At which order in the interaction does each density-matrix bound fail? Hydroxylamine (H₂NOH), (8e, 8o)

The model geometry is Cs, with these bond lengths in Å: N–O 1.41; N–H1, N–H2 1.02; O–H3 0.96. Angles: H1–N–O 105°, H3–O–N 104°. Dihedral: H1–N–O–H3 124°. H is the Coulomb Hamiltonian of 8 electrons in the 8 active orbitals of a ¹A′ CASSCF/cc-pVDZ solution, with 5 inner orbitals (4 a′, 1 a″) kept full. The orbitals listed are the canonical Hartree–Fock orbitals of this H. This finite model is defined by its integrals in double precision, and its lower bounds say nothing about the continuum.

Orbitals (Cs labels; main atomic weights):
1 (a′): mixed; N 2p 30%, O 2p 26%, H1/H2 1s 18%
2 (a′): σ(N–O, O–H3); O 2p 53%, N 2p 26%
3 (a′): σ(N–O, O–H3); O 2p 40%, N 2p 36%
4 (a″): σ(N–H); N 2p 59%, H1/H2 1s 40%
5 (a′): σ*(N–O); N 2p 40%, O 2p 33%
6 (a′): σ*(N–H); H1/H2 1s 51%, N 2p 23%, non-valence 11%
7 (a″): σ*(N–H); H1/H2 1s 57%, N 2p 35%
8 (a′): σ*(O–H3); H3 1s 59%, O 2p 23%, non-valence 10%

The determinant Φ with occupations |22220000⟩ lies at −130.9959 hartree. E is H's lowest singlet eigenvalue, in millihartree (mEh) from there, and −E will be called the correlation energy. Now let F be Φ's Fock operator and H(λ) = F + λ(H − F), with integrals again in double precision. E(λ) is its lowest singlet eigenvalue minus ⟨Φ|H(λ)|Φ⟩. How do the lower bounds on E(λ)/λ² depend on λ?

Energy bounds are rounded outwards (lower ones down, upper ones up). The gaps and percentages that follow come from the printed numbers.

⟨H⟩ is linear in the one- and two-electron density matrices (the moments), so its minimum under conditions that every state obeys is a lower bound, here certified in interval arithmetic. The minimizing moments are called the optimum. With annihilators a, occupations n = a†a and their total N, ⟨B†B⟩ ≥ 0 for any linear combination B of monomials aa (D), a†a† (Q) or a†a (G). For aaa (T1) or a†aa (T2), the three-electron terms cancel in ⟨B†B + BB†⟩ ≥ 0. The moments are spin-invariant, and obey the sum rules ⟨X(N − 8)⟩ = ⟨XS_z⟩ = 0 for X = 1 or a†a.

The orbital energies are −885, −778, −639, −633, 578, 736, 748, 794 mEh. As λ → 0, E/λ² tends to the MP2 energy. In it, moving electrons i,j → a,b gives −c(x² + y² − xy)/Δ, with the repulsion integrals x = (i,a|j,b) and y = (i,b|j,a), the rise Δ in orbital energies, and c = 1, 2 or 4 orderings of the indices. The largest terms are:
4,4 → 7,7: (4,7|4,7) = 147, so −147²/2762 = −7.8
1,4 → 6,7: (1,6|4,7) = 83 and (1,7|4,6) = 36, so −4×(83² + 36² − 83×36)/3002 = −6.9
2,3 → 5,5: (2,5|3,5) = 93, so −2×93²/2573 = −6.7
3,4 → 6,7: (3,6|4,7) = 76 and (3,7|4,6) = 32, so −4×(76² + 32² − 76×32)/2756 = −6.3
2,2 → 5,5: (2,5|2,5) = 127, so −127²/2712 = −5.9
3,3 → 5,5: (3,5|3,5) = 106, so −106²/2434 = −4.6
2,3 → 5,8: (2,5|3,8) = −35 and (2,8|3,5) = 24, so −4×(35² + 24² + 35×24)/2789 = −3.8
From unrounded integrals, all terms add up to −88.27 (uncertified).

Bounds on E/λ², from above by the numerically exact full-CI state Ψ, with each gap as a share of that correlation energy. Pauli caps each spin orbital at one electron, and – was not solved.
λ | weight of Φ | upper | D+Pauli | DQ | DG | DQG | DQG+T1 | DQG+T1+T2
1/32 | 0.99997 | −88.825 | −90551 (101843%) | −451 (408%) | −95.06 (7.0%) | −92.39 (4.0%) | −89.314 (0.55%) | –
1/16 | 0.99988 | −89.393 | −45917 (51265%) | −449 (402%) | −95.69 (7.0%) | −93.00 (4.0%) | −89.874 (0.54%) | –
1/8 | 0.9995 | −90.5598 | −23598 (25958%) | −445 (391%) | −97.00 (7.1%) | −94.28 (4.1%) | −91.030 (0.52%) | −90.5606 (0.00088%)
1/4 | 0.9978 | −93.0200 | −12434 (13267%) | −441 (374%) | −99.79 (7.3%) | −97.02 (4.3%) | −93.508 (0.52%) | −93.0250 (0.0054%)
1/2 | 0.9903 | −98.5407 | −6840 (6841%) | −441 (348%) | −106.19 (7.8%) | −103.30 (4.8%) | −99.219 (0.69%) | −98.5760 (0.036%)
1 | 0.949 | −113.053 | −4017 (3453%) | −538 (376%) | −123.58 (9.3%) | −120.35 (6.5%) | −114.904 (1.6%) | −113.342 (0.26%)
2 | 0.469 | −184.27 | −2545 (1281%) | −1538 (735%) | −203.77 (11%) | −199.75 (8.4%) | −191.37 (3.9%) | −186.64 (1.3%)
−1/2 | 0.9935 | −80.4351 | −10511 (12968%) | −513 (538%) | −86.00 (6.9%) | −83.76 (4.1%) | −81.268 (1.0%) | −80.4483 (0.016%)
−1 | 0.978 | −74.1934 | −6131 (8164%) | −646 (771%) | −79.76 (7.5%) | −77.83 (4.9%) | −75.598 (1.9%) | −74.2685 (0.10%)
seconds at λ = 1 | – | – | 0.1 | 0.1 | 0.3 | 0.3 | 0.8 | 5.3

If a gap in E goes as λᵖ, then doubling λ multiplies the gap in E/λ² by 2ᵖ⁻².
conditions | λ | p
D+Pauli | 1/32 to 1/16 | 2 + log₂(45827.607/90462.175) = 1.0
DQ | 1/32 to 1/16 | 2 + log₂(359.607/362.175) = 2.0
DG | 1/32 to 1/16 | 2 + log₂(6.297/6.235) = 2.0
DQG | 1/32 to 1/16 | 2 + log₂(3.607/3.565) = 2.0
DQG+T1 | 1/32 to 1/16 | 2 + log₂(0.481/0.489) = 2.0
DQG+T1+T2 | 1/4 to 1/2 | 2 + log₂(0.0353/0.0050) = 4.8
To judge by these couplings: D+Pauli fails already at first order; DQ, DG, DQG and DQG+T1 get the second-order (MP2) term wrong; DQG+T1+T2 has an error that falls much faster than λ².

An eigenvalue is the least value of a condition's mean square over B with coefficients of norm 1. These are uncertified, like the moments below (– if above −10⁻⁵).
λ | 1/8 | 1/4 | 1/2 | 1 | 2 | −1/2 | −1
G at the DQ optimum | −0.014 | −0.054 | −0.21 | −1.3 | −3.0 | −0.27 | −1.0
T1 at the DQG optimum | −0.00005 | −0.00021 | −0.00083 | −0.0041 | −0.042 | −0.00058 | −0.0019
T2 at the DQG optimum | −0.00010 | −0.00039 | −0.0012 | −0.0057 | −0.057 | −0.0011 | −0.0035

At λ = 1/4, the DQ optimum violates G, for example on orbital 8 [σ*(O–H3)]. For B = a†₈↑a₈↓, B†B = (1−n₈↑)n₈↓ = n₈↓ − n₈↑n₈↓ has the rounded mean 0.000 in Ψ, but −0.003 in that optimum.

At λ = 1/4, the DQG optimum violates T1, for example on orbitals 2 [σ(N–O, O–H3)], 4 [σ(N–H)], 5 [σ*(N–O)] and 7 [σ*(N–H)]. Take B₁ = a₇↑a₅↑a₂↓ and B₂ = a₇↓a₇↑a₄↑ (braces are anticommutators).
rounded mean of | Ψ | DQG
{B₁†, B₁} = n₂↓n₅↑n₇↑ + (1−n₂↓)(1−n₅↑)(1−n₇↑) = 1 − n₂↓ − n₅↑ − n₇↑ + n₂↓n₅↑ + n₂↓n₇↑ + n₅↑n₇↑ | 0.00028 | 0.00011
{B₂†, B₂} = n₄↑n₇↑n₇↓ + (1−n₄↑)(1−n₇↑)(1−n₇↓) | 0.00006 | 0.00000
{B₁†, B₂} = −[n₇↑ + (1−n₇↑)]a†₂↓a†₅↑a₇↓a₄↑ = −a†₂↓a†₅↑a₇↓a₄↑ | 0.00001 | 0.00007
In the last column B₂ has a mean square of about zero, which by Cauchy–Schwarz leaves no room for such a cross term. For B = B₁ − 2B₂, ⟨B†B + BB†⟩ = 0.00011 + 4×0.00000 − 4×0.00007 = −0.00017, against 0.00048 in Ψ.

At λ = 1/4, the DQG optimum violates T2, for example on orbitals 1 [mixed], 4 [σ(N–H)], 7 [σ*(N–H)] and 8 [σ*(O–H3)]. Take B₁ = a†₄↓a₄↑a₁↑ and B₂ = a†₈↓a₇↑a₄↑.
rounded mean of | Ψ | DQG
{B₁†, B₁} = n₁↑n₄↑(1−n₄↓) + (1−n₁↑)(1−n₄↑)n₄↓ = n₄↓ + n₁↑n₄↑ − n₁↑n₄↓ − n₄↑n₄↓ | 0.000183 | 0.000139
{B₂†, B₂} = n₄↑n₇↑(1−n₈↓) + (1−n₄↑)(1−n₇↑)n₈↓ | 0.000046 | 0.000004
{B₁†, B₂} = −[n₄↑ + (1−n₄↑)]a†₁↑a†₈↓a₇↑a₄↓ = −a†₁↑a†₈↓a₇↑a₄↓ | −0.000002 | −0.000074
In the last column the cross term's size exceeds the Cauchy–Schwarz limit √(0.000139×0.000004) = 0.000024. For B = B₁ + 2B₂, ⟨B†B + BB†⟩ = 0.000139 + 4×0.000004 − 4×0.000074 = −0.000141, against 0.000359 in Ψ.

At λ = 2, the DQ optimum violates G, for example on orbitals 6 [σ*(N–H)] and 8 [σ*(O–H3)]. For B = a†₆↑a₈↓, B†B = (1−n₆↑)n₈↓ = n₈↓ − n₆↑n₈↓ has the mean 0.113 in Ψ, but −0.413 in that optimum.

At λ = −1, the DG optimum violates Q, for example on orbitals 4 [σ(N–H)] and 7 [σ*(N–H)]. Take B₁ = a†₇↑a†₇↓ and B₂ = a†₄↑a†₄↓.
rounded mean of | Ψ | DG
B₁†B₁ = (1−n₇↑)(1−n₇↓) = 1 − n₇↑ − n₇↓ + n₇↑n₇↓ | 0.9921 | 0.9926
B₂†B₂ = (1−n₄↑)(1−n₄↓) = 1 − n₄↑ − n₄↓ + n₄↑n₄↓ | 0.0023 | 0.0019
B₁†B₂ = a₇↓a₇↑a†₄↑a†₄↓ = a†₄↑a†₄↓a₇↓a₇↑ | 0.0441 | 0.0507
In the last column the cross term's size exceeds the Cauchy–Schwarz limit √(0.9926×0.0019) = 0.0434. For B = B₁ − 15B₂, ⟨B†B⟩ = 0.9926 + 225×0.0019 − 30×0.0507 = −0.1009, against 0.1866 in Ψ.

The DQ gap is 40 times the DG gap with repulsion (λ = 1), and 103 times it with attraction (λ = −1).